Ground state of 4 logarithmic charges on the half-line x > −3 beside 2 fixed charges

4 classical unit charges move on the half-line x > −3, with the pair energy −ln|x − x′|. Each also has the energy U(x) = (1/2)x − 2 ln|x + 3| − ln|x|, from a uniform field, a charge 2 fixed at −3 and a charge 1 fixed at 0. Find the lowest energy E₀, and how many charges lie on each side of 0.

Bounds, including the cost of any other n, are rounded outwards (lower ones down, upper ones up). Gaps come from the printed bounds.

With the order fixed, and the number n of charges left of 0, every term is convex, so the energy lies above its tangent plane and a stationary point is that sector's minimum. Following Stieltjes, let y = Π(x − x_i). The force on x_i from the other mobile charges is y″/(2y′), and must equal U′ = 1/2 − 2/(x + 3) − 1/x. So (x² + 3x)y″ + (−x² + 3x + 6)y′ vanishes at all 4 zeros of y, and is a multiple of y. The leading power fixes the factor as −4x + λ, with λ still free.

Moving −4xy to the left leaves a tridiagonal eigenvalue problem for λ:
1 ↦ 4x
x ↦ 3x² + 3x + 6
x² ↦ 2x³ + 8x² + 18x
x³ ↦ x⁴ + 15x³ + 36x²
x⁴ ↦ 24x⁴ + 60x³
The leading minors of λ minus this matrix, by the three-term recursion, are
λ
λ² − 3λ − 24
λ³ − 11λ² − 54λ + 192
λ⁴ − 26λ³ + 39λ² + 1218λ − 1152
λ⁵ − 50λ⁴ + 603λ³ + 942λ² − 27144λ + 16128

The last has 5 real roots. Each gives a y with a different n, as isolating its zeros in interval arithmetic shows, so every sector is covered. Σx and E use the unrounded zeros.
λ | Σx | zeros | n | E, at least
−6.127 | 30.127 | 1.61, 4.533, 8.799, 15.185 | 0 | −20.9753
0.612 | 23.388 | −1.648, 3.301, 7.654, 14.082 | 1 | −21.666221
8.183 | 15.817 | −2.031, −0.897, 6.076, 12.669 | 2 | −19.7152
17.794 | 6.206 | −2.273, −1.411, −0.523, 10.413 | 3 | −14.7475
29.538 | −5.538 | −2.438, −1.76, −1.001, −0.34 | 4 | −6.1437
Each sector attains its E, so −21.666221 ≤ E₀ ≤ −21.666220, with n = 1. Any other n costs at least 0.69 more. For n = 1, y ≈ x⁴ − 23.39x³ + 138.3x² − 59.82x − 586.4.

Cluster bounds, for comparison. Averaging over all subsets of m charges, E is 12/(m(m − 1)) times the mean energy of a subset in the weaker field tU, with t = (m − 1)/3. The same equation gives a subset's minimum. The last column is the gap per pair, relative to the unit coupling.
m | t | best positions | minimum | factor | lower bound | gap
2 | 1/3 | 2.377, 12.623 | −3.91459 | 6 | −23.488 | 30%
3 | 2/3 | −1.622, 4.872, 12.754 | −11.19641 | 2 | −22.393 | 12%